Which types of cubic operator raise the lower bound

Example 1: hydroxylamine with the three bonds at N each 8° out of plane, in 6-311G

Hydroxylamine (H₃NO, SMILES NO), with the three bonds at N each 8° out of plane. Its nuclei are fixed at these points, in Å:
N −0.667 0.124 0
O 0.728 −0.197 0
H3 −1.171 0.026 0.881
H4 −1.171 0.026 −0.881
H5 1.182 0.656 0
We keep 14 electrons in 33 localized RHF/6-311G orbitals, and freeze 4 core electrons. Filled in Hartree–Fock: 1 = p(N), 2 = σ(N–O), 3 = σ(N–H3), 4 = σ(N–H4), 5 = sp(O), 6 = pz(O), 7 = σ(O–H5). Empty: 8 = σ*(N–O), 9 = σ*(N–H3), 10 = σ*(N–H4), 11 = σ*(O–H5). Outer (empty, and beyond the valence shells): 12–19 = s, s′, px, py, pz, px′, py′, pz′ on N; 20–27 = s, s′, px, py, pz, px′, py′, pz′ on O; 28–29 = s, s′ on H3; 30–31 = s, s′ on H4; 32–33 = s, s′ on H5.

H is the Hamiltonian in these orbitals, defined by its integrals rounded to doubles, and E₀ is its lowest singlet energy, in this finite basis and not the continuum. Energies are in millihartree, measured from the Hartree–Fock energy, rounded to −130.95372 hartree. Hartree–Fock means the solution that our iterations reach, which need not be the lowest. Bounds are proved, rounding errors included, and other numbers are only computed. The bounds are rounded outwards, and the windows between them come from the printed numbers, as do percentages. A solve can stop short of its optimum, usually by under 0.1 millihartree, so two solves of the same program can differ slightly.

A lower bound L comes from a semidefinite program that writes H − L as a sum of squares, plus terms that vanish at this electron number and spin. The P, Q and G conditions supply the squares O†O in which O is a sum of terms a_p a_q (P), of terms a†_p a†_q (Q), or of terms a†_p a_q and a constant (G). The T2′ condition supplies (C + u)†(C + u) + (C + v)(C + v)†, whose three-body parts cancel. Here C is a sum of cubic terms a†_p a_q a_r, and u and v are sums of single annihilators. We use the doublet part of T2′, in which C has spin ½ and is a sum of terms E_pq a_r, where E_pq = a†_p↑ a_q↑ + a†_p↓ a_q↓. The dual program minimizes the energy over one- and two-electron density matrices that give the vanishing terms a zero mean and no allowed square a negative one. No real state need have these relaxed density matrices. A square's mean is a quadratic form in its coefficients, so each condition says that this form's matrix has no negative eigenvalue. To write it, we normal-order the terms with respect to Hartree–Fock, and count distinct products of spin-orbital operators as orthonormal.

An upper bound comes from a trial state, for which we try two or more choices of orbitals and starting point, suggested by a rough solve with T2′, and keep the most promising. Apart from the bound, we compute the state's second-order perturbation correction, from a random sample of its terms if there are too many to sum.

A selected-CI trial state of about 1 million determinants in localized orbitals gives E₀ ≤ −274.9, and second-order perturbation theory would lower its energy by 2.0. P, Q and G give E₀ ≥ −340.6, so the window between the bounds is 65.7 wide.

The whole T2′ matrix has rows for 33³ = 35937 index triples pqr. It gives E₀ ≥ −279.1, a window of 4.2. We now build it up by type, with u and v ranging over all orbitals. We sort the orbitals into classes: c = 2, 8 (most correlated, with an occupation in the trial state more than 0.04 from Hartree–Fock's); f = 1, 3–7 (other filled); e = 9–11 (other empty valence); o = 12–33 (outer). A pattern such as o†co stands for the terms a†_p a_q a_r with p in o, one of q and r in c and the other in o, and ∗ is any orbital. Each round tries adding each of several patterns, and keeps the one that gains most per new triple. We stop after 11 rounds, or sooner if we have 94% of the whole matrix's gain or fewer than three candidates.

Before trying a change, we find the lowest and the fifth-lowest eigenvalue of the enlarged T2′ matrix at the present relaxed density matrices, in thousandths. A negative eigenvalue is a violation, and any above −0.05 is shown as 0.

We consider the patterns with at most one ∗ and, since their lowest eigenvalues all look small beside the whole matrix's gain, also those with two ∗. A round's candidates are those that hold under 45% of all triples and would add something, counting as one any that would add the same triples. If that makes 20 or more, we cut them down to those that would add at least 10% to our triples, or at least 2% of all triples. If there are more than twelve candidates, we make a quick estimate of the lowest eigenvalue with each, and try the seven with the lowest ratio of that to (new triples)^0.6, and four others at random.

Round 1. We try 11 of the 71 candidates.
pattern | new triples | lowest eigenvalue | fifth
c†co | 176 | 0 | 0
c†fo | 528 | 0 | 0
c†oo | 968 | 0 | 0
f†ff | 216 | −1.8 | −0.2
f†fe | 216 | −2.8 | −0.9
o†eo | 2904 | 0 | 0
∗†ff | 1188 | −5.8 | −1.9
∗†fe | 1188 | −4.3 | −1.8
c†∗∗ | 2178 | −6.4 | −4.4
∗†c∗ | 4224 | −14.0 | −7.2
f†∗∗ | 6534 | −17.1 | −9.4
Gains (here and below, from the unrounded bounds), largest first: f†∗∗ 13.4, ∗†c∗ 10.4, ∗†ff 2.5, c†∗∗ 2.3, ∗†fe 0.43, f†fe 0.12, f†ff 0.01, c†co 0.00, c†fo 0.00, c†oo 0.00, o†eo 0.00.
We add ∗†c∗, which makes 4224 triples and gives E₀ ≥ −330.2, a window of 55.3.

Round 2, with ∗†c∗. We try 11 of the 32 candidates.
pattern | new triples | lowest eigenvalue | fifth
c†f∗ | 672 | −6.1 | −1.6
f†fo | 1584 | −2.2 | −1.4
f†e∗ | 1062 | −7.5 | −3.4
e†f∗ | 1008 | −5.8 | −3.7
e†e∗ | 531 | −4.7 | −2.1
o†ff | 792 | −3.3 | −1.4
o†fo | 5808 | −4.3 | −1.9
∗†ff | 1188 | −12.6 | −6.0
∗†fe | 1188 | −6.0 | −3.7
∗†fo | 8712 | −5.3 | −3.0
f†∗∗ | 5766 | −14.8 | −9.9
Gains, largest first: ∗†ff 25.5, f†∗∗ 24.9, ∗†fo 12.2, f†e∗ 9.0, e†f∗ 8.8, o†fo 7.4, ∗†fe 7.3, o†ff 6.1, e†e∗ 4.2, c†f∗ 3.4, f†fo 3.0.
We add ∗†ff, which makes 5412 triples and gives E₀ ≥ −304.7, a window of 29.8.

Round 3, with ∗†c∗ and ∗†ff. We try 11 of the 28 candidates.
pattern | new triples | lowest eigenvalue | fifth
c†oo | 968 | −0.2 | 0
f†f∗ | 1800 | −3.2 | −2.0
f†e∗ | 1062 | −3.8 | −1.9
f†o∗ | 5280 | −3.0 | −1.5
e†f∗ | 900 | −3.1 | −1.9
o†fe | 792 | −2.0 | −1.1
o†f∗ | 6600 | −3.3 | −2.3
∗†fe | 1188 | −3.5 | −2.7
∗†oo | 15972 | −2.5 | −0.9
f†∗∗ | 5550 | −5.8 | −3.3
∗†e∗ | 5841 | −6.2 | −4.5
Gains, largest first: ∗†e∗ 13.5, o†f∗ 12.1, f†∗∗ 12.0, ∗†fe 8.4, f†o∗ 6.2, e†f∗ 5.9, f†e∗ 5.7, f†f∗ 5.1, o†fe 4.5, ∗†oo 4.1, c†oo 0.26.
We add ∗†fe, which makes 6600 triples and gives E₀ ≥ −296.3, a window of 21.4.

Round 4, with ∗†c∗, ∗†ff and ∗†fe. We try 11 of the 21 candidates.
pattern | new triples | lowest eigenvalue | fifth
f†e∗ | 846 | −1.0 | −0.4
f†oo | 2904 | −1.4 | −0.7
f†o∗ | 5280 | −2.5 | −1.3
e†fo | 792 | −1.0 | −0.6
e†oo | 1452 | −0.1 | −0.1
o†fo | 5808 | −2.4 | −1.5
o†eo | 2904 | −1.2 | −0.7
o†oo | 10648 | −0.8 | −0.5
∗†fo | 8712 | −2.9 | −2.0
f†∗∗ | 5334 | −2.8 | −1.7
∗†e∗ | 4653 | −1.7 | −1.3
Gains, largest first: ∗†fo 11.7, o†fo 8.3, f†∗∗ 8.1, f†o∗ 6.7, ∗†e∗ 5.1, e†fo 2.5, f†oo 2.5, f†e∗ 2.2, o†oo 2.2, o†eo 1.8, e†oo 0.34.
We add e†fo, which makes 7392 triples and gives E₀ ≥ −293.8, a window of 18.9.

Round 5, with ∗†c∗, ∗†ff, ∗†fe and e†fo. We try 11 of the 20 candidates.
pattern | new triples | lowest eigenvalue | fifth
c†o∗ | 1760 | −0.5 | −0.1
f†fo | 1584 | −0.8 | −0.3
f†e∗ | 846 | −0.8 | −0.4
f†oo | 2904 | −1.2 | −0.6
f†o∗ | 5280 | −1.7 | −1.0
o†fo | 5808 | −2.2 | −1.4
o†eo | 2904 | −1.1 | −0.5
o†e∗ | 3102 | −1.1 | −0.7
∗†fo | 7920 | −2.4 | −1.6
f†∗∗ | 5334 | −2.2 | −1.3
∗†e∗ | 4653 | −1.3 | −1.1
Gains, largest first: ∗†fo 9.2, o†fo 7.4, f†∗∗ 6.8, f†o∗ 5.8, ∗†e∗ 4.1, f†oo 2.5, f†fo 2.2, f†e∗ 1.8, o†e∗ 1.7, o†eo 1.4, c†o∗ 1.1.
We add f†e∗, which makes 8238 triples and gives E₀ ≥ −292.0, a window of 17.1.

Round 6, with ∗†c∗, ∗†ff, ∗†fe, e†fo and f†e∗. We try 11 of the 17 candidates.
pattern | new triples | lowest eigenvalue | fifth
c†o∗ | 1760 | −0.5 | −0.2
f†fo | 1584 | −0.8 | −0.3
f†oo | 2904 | −1.4 | −0.6
f†o∗ | 4488 | −1.6 | −0.8
o†fo | 5808 | −2.3 | −1.5
o†eo | 2904 | −0.9 | −0.4
o†e∗ | 3102 | −0.9 | −0.6
∗†fo | 7920 | −2.4 | −1.7
∗†eo | 3564 | −0.9 | −0.5
∗†oo | 15972 | −2.3 | −1.4
∗†e∗ | 3807 | −1.0 | −0.6
Gains, largest first: ∗†fo 9.2, o†fo 7.9, ∗†oo 6.0, f†o∗ 5.0, f†oo 3.2, ∗†e∗ 2.3, f†fo 2.0, ∗†eo 1.6, o†e∗ 1.4, o†eo 1.2, c†o∗ 1.1.
We add o†fo, which makes 14046 triples and gives E₀ ≥ −284.0, a window of 9.1.

Round 7, with ∗†c∗, ∗†ff, ∗†fe, e†fo, f†e∗ and o†fo. We try 11 of the 16 candidates.
pattern | new triples | lowest eigenvalue | fifth
c†oo | 968 | −0.1 | 0
c†o∗ | 1760 | −0.2 | −0.1
f†fo | 1584 | −0.2 | −0.1
f†oo | 2904 | −0.7 | −0.3
f†o∗ | 4488 | −0.7 | −0.4
e†oo | 1452 | 0 | 0
o†eo | 2904 | −0.3 | −0.2
o†e∗ | 3102 | −0.4 | −0.2
∗†eo | 3564 | −0.3 | −0.2
∗†oo | 15972 | −0.9 | −0.5
∗†e∗ | 3807 | −0.5 | −0.3
Gains, largest first: ∗†oo 2.7, f†o∗ 2.4, f†oo 1.8, ∗†e∗ 1.5, ∗†eo 0.98, f†fo 0.94, c†o∗ 0.88, o†e∗ 0.76, o†eo 0.62, c†oo 0.21, e†oo 0.09.
We add f†oo, which makes 16950 triples and gives E₀ ≥ −282.3, a window of 7.4.

So 47% of the triples gain 58.3 of the possible 61.5, or 95%.

Example 2: nitrosomethane with its C–N bond stretched to 1.65 Å, in the valence orbitals of 6-31G

The definitions and methods carry over from above, with every symbol now referring to this example.

Nitrosomethane (CH₃NO, SMILES CN=O), with its C–N bond stretched from 1.44 to 1.65 Å. Its nuclei are fixed at these points, in Å:
C 0.199 −1.206 0
N −0.528 0.275 0
O 0.195 1.244 0
H4 −0.175 −1.738 −0.876
H5 −0.175 −1.738 0.876
H6 1.292 −1.165 0
We keep 18 electrons in 15 localized RHF/6-31G valence orbitals, freeze 6 core electrons and leave out everything beyond the span of the intrinsic atomic orbitals (built on a minimal ANO-RCC basis). Filled in Hartree–Fock: 1 = σ(C–N), 2 = σ(C–H4), 3 = σ(C–H5), 4 = σ(C–H6), 5 = sp(N), 6 = σ(N–O), 7 = πz(N–O), 8 = sp(O), 9 = p(O). Empty: 10 = σ*(C–N), 11 = σ*(C–H4), 12 = σ*(C–H5), 13 = σ*(C–H6), 14 = σ*(N–O), 15 = πz*(N–O).

Energies are in millihartree, measured from the Hartree–Fock energy, rounded to −168.72565 hartree.

A selected-CI trial state of about 500,000 determinants in localized orbitals gives E₀ ≤ −209.8, and second-order perturbation theory would lower its energy by 0.03. P, Q and G give E₀ ≥ −259.3, so the window between the bounds is 49.5 wide.

The whole T2′ matrix has rows for 15³ = 3375 index triples pqr. It gives E₀ ≥ −211.6, a window of 1.8. We now build it up by type, with u and v ranging over all orbitals. We sort the orbitals into classes: c = 7, 10, 15 (most correlated, with an occupation in the trial state more than 0.06 from Hartree–Fock's); f = 1–6, 8, 9 (other filled); e = 11–14 (other empty). A pattern such as e†ce stands for the terms a†_p a_q a_r with p in e, one of q and r in c and the other in e.

We consider the patterns with a class for every index.

Round 1. We try 11 of the 18 candidates.
pattern | new triples | lowest eigenvalue | fifth
c†ce | 72 | 0 | 0
c†ff | 192 | 0 | 0
c†fe | 192 | −4.2 | −1.6
c†ee | 48 | 0 | 0
f†ff | 512 | −6.2 | −3.4
f†fe | 512 | −5.8 | −4.1
f†ee | 128 | −2.7 | 0
e†cf | 192 | −0.8 | 0
e†ff | 256 | −6.9 | 0
e†fe | 256 | −4.3 | −3.4
e†ee | 64 | −2.3 | 0
Gains (here and below, from the unrounded bounds), largest first: f†fe 3.2, e†ff 2.2, e†fe 2.1, f†ff 0.87, f†ee 0.60, c†fe 0.34, e†ee 0.03, e†cf 0.01, c†ce 0.00, c†ff 0.00, c†ee 0.00.
We add e†ff, which makes 256 triples and gives E₀ ≥ −257.0, a window of 47.2.

Round 2, with e†ff. We try 11 of the 17 candidates.
pattern | new triples | lowest eigenvalue | fifth
c†cc | 27 | −5.2 | 0
c†ce | 72 | −3.6 | 0
c†ff | 192 | −17.0 | 0
f†cf | 384 | −9.8 | −5.2
f†ff | 512 | −5.1 | −3.1
f†fe | 512 | −10.2 | −6.2
e†cc | 36 | −3.1 | −0.4
e†cf | 192 | −3.1 | −1.1
e†ce | 96 | −5.2 | −1.6
e†fe | 256 | −4.4 | −3.3
e†ee | 64 | −6.2 | −2.1
Gains, largest first: c†ff 8.4, f†fe 8.4, f†cf 5.8, e†ee 2.2, c†ce 2.1, e†fe 2.0, f†ff 1.4, e†cf 0.63, e†ce 0.60, c†cc 0.57, e†cc 0.04.
We add c†ff, which makes 448 triples and gives E₀ ≥ −248.6, a window of 38.8.

Round 3, with e†ff and c†ff. We try 11 of the 16 candidates.
pattern | new triples | lowest eigenvalue | fifth
c†cc | 27 | −6.2 | 0
c†cf | 144 | −12.0 | −3.4
c†ce | 72 | −2.9 | −0.8
c†fe | 192 | −3.5 | −2.2
c†ee | 48 | −0.2 | 0
f†cf | 384 | −9.4 | −4.1
f†ce | 192 | −0.5 | 0
f†ee | 128 | −0.1 | 0
e†cc | 36 | −4.1 | −0.1
e†ce | 96 | −6.6 | −1.1
e†ee | 64 | −7.0 | −2.5
Gains, largest first: c†cf 6.9, f†cf 4.4, e†ee 1.9, c†ce 1.5, e†ce 0.92, c†fe 0.86, c†cc 0.75, f†ce 0.26, e†cc 0.11, c†ee 0.09, f†ee 0.03.
We add c†cf, which makes 592 triples and gives E₀ ≥ −241.7, a window of 31.9.

Round 4, with e†ff, c†ff and c†cf. We try 11 of the 15 candidates.
pattern | new triples | lowest eigenvalue | fifth
c†cc | 27 | −7.9 | −1.8
c†fe | 192 | −3.6 | −2.8
f†cc | 72 | −4.0 | −1.3
f†cf | 384 | −9.1 | −4.4
f†ce | 192 | −0.9 | −0.3
f†ff | 512 | −7.2 | −3.4
f†fe | 512 | −8.9 | −4.7
e†cc | 36 | −2.7 | −0.6
e†cf | 192 | −5.9 | −0.7
e†ce | 96 | −5.1 | −1.3
e†ee | 64 | −7.1 | −2.2
Gains, largest first: f†fe 6.8, f†ff 4.9, f†cf 4.3, e†ee 1.7, e†cf 1.4, c†cc 1.0, c†fe 0.96, f†cc 0.96, e†ce 0.71, e†cc 0.33, f†ce 0.27.
We add c†cc, which makes 619 triples and gives E₀ ≥ −240.7, a window of 30.9.

Round 5, with e†ff, c†ff, c†cf and c†cc. We try 11 of the 14 candidates.
pattern | new triples | lowest eigenvalue | fifth
c†ce | 72 | −3.5 | −1.8
c†fe | 192 | −3.8 | −2.8
f†cc | 72 | −4.2 | −1.1
f†ce | 192 | −0.8 | −0.3
f†ff | 512 | −6.6 | −3.5
f†fe | 512 | −9.1 | −4.3
f†ee | 128 | −4.5 | −0.3
e†cc | 36 | −2.2 | −1.1
e†cf | 192 | −6.2 | −1.3
e†ce | 96 | −6.8 | −1.9
e†ee | 64 | −6.9 | −2.0
Gains, largest first: f†fe 7.0, f†ff 5.4, e†ee 1.8, c†ce 1.8, e†cf 1.5, f†cc 1.3, c†fe 1.0, e†ce 0.96, f†ee 0.75, e†cc 0.34, f†ce 0.29.
We add e†ee, which makes 683 triples and gives E₀ ≥ −238.8, a window of 29.0.

Round 6, with e†ff, c†ff, c†cf, c†cc and e†ee. We try 11 of the 13 candidates.
pattern | new triples | lowest eigenvalue | fifth
c†ce | 72 | −3.5 | −1.5
c†fe | 192 | −3.5 | −2.1
c†ee | 48 | −0.5 | −0.1
f†cc | 72 | −4.2 | −1.0
f†cf | 384 | −8.9 | −4.2
f†ce | 192 | −0.9 | −0.1
f†ff | 512 | −5.7 | −2.6
f†ee | 128 | −4.3 | −0.1
e†cc | 36 | −1.3 | −0.5
e†cf | 192 | −2.6 | −1.3
e†ce | 96 | −9.6 | −0.5
Gains, largest first: f†ff 5.2, f†cf 5.0, c†ce 1.7, e†ce 1.3, f†cc 1.2, f†ee 1.0, e†cf 1.0, c†fe 0.90, f†ce 0.24, e†cc 0.24, c†ee 0.09.
We add c†ce, which makes 755 triples and gives E₀ ≥ −237.1, a window of 27.3.

Round 7, with e†ff, c†ff, c†cf, c†cc, e†ee and c†ce.
pattern | new triples | lowest eigenvalue | fifth
c†fe | 192 | −3.3 | −2.2
c†ee | 48 | −0.4 | −0.1
f†cc | 72 | −4.4 | −1.2
f†cf | 384 | −5.9 | −3.8
f†ce | 192 | −1.0 | −0.2
f†ff | 512 | −5.1 | −2.4
f†fe | 512 | −4.7 | −4.0
f†ee | 128 | −3.1 | −0.5
e†cc | 36 | −1.1 | −0.1
e†cf | 192 | −2.9 | −1.2
e†ce | 96 | −2.7 | −0.2
e†fe | 256 | −3.1 | −1.7
Gains, largest first: f†ff 5.8, f†fe 5.5, f†cf 4.5, e†fe 2.2, f†cc 1.6, e†cf 1.2, f†ee 1.0, c†fe 0.92, e†ce 0.60, f†ce 0.31, e†cc 0.21, c†ee 0.09.
We add f†cc, which makes 827 triples and gives E₀ ≥ −235.5, a window of 25.7.

Round 8, with e†ff, c†ff, c†cf, c†cc, e†ee, c†ce and f†cc.
pattern | new triples | lowest eigenvalue | fifth
c†fe | 192 | −2.6 | −1.7
c†ee | 48 | −0.6 | −0.1
f†cf | 384 | −5.3 | −3.6
f†ce | 192 | −3.4 | −0.5
f†ff | 512 | −5.2 | −2.9
f†fe | 512 | −4.6 | −4.0
f†ee | 128 | −4.2 | −1.0
e†cc | 36 | −1.0 | −0.3
e†cf | 192 | −3.0 | −1.3
e†ce | 96 | −2.7 | −0.4
e†fe | 256 | −4.1 | −1.7
Gains, largest first: f†ff 6.3, f†fe 6.0, f†cf 4.3, e†fe 3.8, f†ee 2.5, f†ce 2.1, e†cf 1.5, c†fe 1.1, e†ce 0.66, e†cc 0.26, c†ee 0.17.
We add f†ee, which makes 955 triples and gives E₀ ≥ −233.0, a window of 23.2.

Round 9, with e†ff, c†ff, c†cf, c†cc, e†ee, c†ce, f†cc and f†ee.
pattern | new triples | lowest eigenvalue | fifth
c†fe | 192 | −3.2 | −2.0
c†ee | 48 | −0.8 | −0.2
f†cf | 384 | −3.6 | −2.8
f†ce | 192 | −4.1 | −1.8
f†ff | 512 | −4.7 | −2.6
f†fe | 512 | −4.2 | −3.5
e†cc | 36 | −1.1 | −0.3
e†cf | 192 | −3.1 | −1.2
e†ce | 96 | −1.9 | −0.6
e†fe | 256 | −3.3 | −1.5
Gains, largest first: f†ce 6.0, f†ff 5.9, f†fe 5.6, f†cf 3.7, e†fe 3.6, c†fe 2.5, e†cf 1.9, e†ce 0.65, c†ee 0.51, e†cc 0.36.
We add f†ce, which makes 1147 triples and gives E₀ ≥ −227.0, a window of 17.2.

Round 10, with e†ff, c†ff, c†cf, c†cc, e†ee, c†ce, f†cc, f†ee and f†ce.
pattern | new triples | lowest eigenvalue | fifth
c†fe | 192 | −2.5 | −1.7
c†ee | 48 | −0.9 | −0.5
f†cf | 384 | −4.3 | −2.9
f†ff | 512 | −4.7 | −2.5
f†fe | 512 | −4.3 | −3.4
e†cc | 36 | −1.1 | −0.3
e†cf | 192 | −2.2 | −0.4
e†ce | 96 | −1.8 | −0.4
e†fe | 256 | −3.1 | −1.4
Gains, largest first: f†fe 5.9, f†ff 5.3, f†cf 3.9, e†fe 2.9, c†fe 1.4, e†cf 1.4, c†ee 0.79, e†ce 0.60, e†cc 0.42.
We add c†ee, which makes 1195 triples and gives E₀ ≥ −226.2, a window of 16.4.

Round 11, with e†ff, c†ff, c†cf, c†cc, e†ee, c†ce, f†cc, f†ee, f†ce and c†ee.
pattern | new triples | lowest eigenvalue | fifth
c†fe | 192 | −2.4 | −1.7
f†cf | 384 | −4.2 | −3.0
f†ff | 512 | −4.6 | −2.4
f†fe | 512 | −4.3 | −3.4
e†cc | 36 | −1.0 | −0.2
e†cf | 192 | −0.8 | −0.4
e†ce | 96 | −1.8 | −0.4
e†fe | 256 | −3.2 | −1.4
Gains, largest first: f†fe 6.1, f†ff 5.2, f†cf 3.9, e†fe 2.8, c†fe 1.5, e†cf 0.90, e†ce 0.65, e†cc 0.33.
We add f†fe, which makes 1707 triples and gives E₀ ≥ −220.1, a window of 10.3.

So 51% of the triples gain 39.2 of the possible 47.7, or 82%.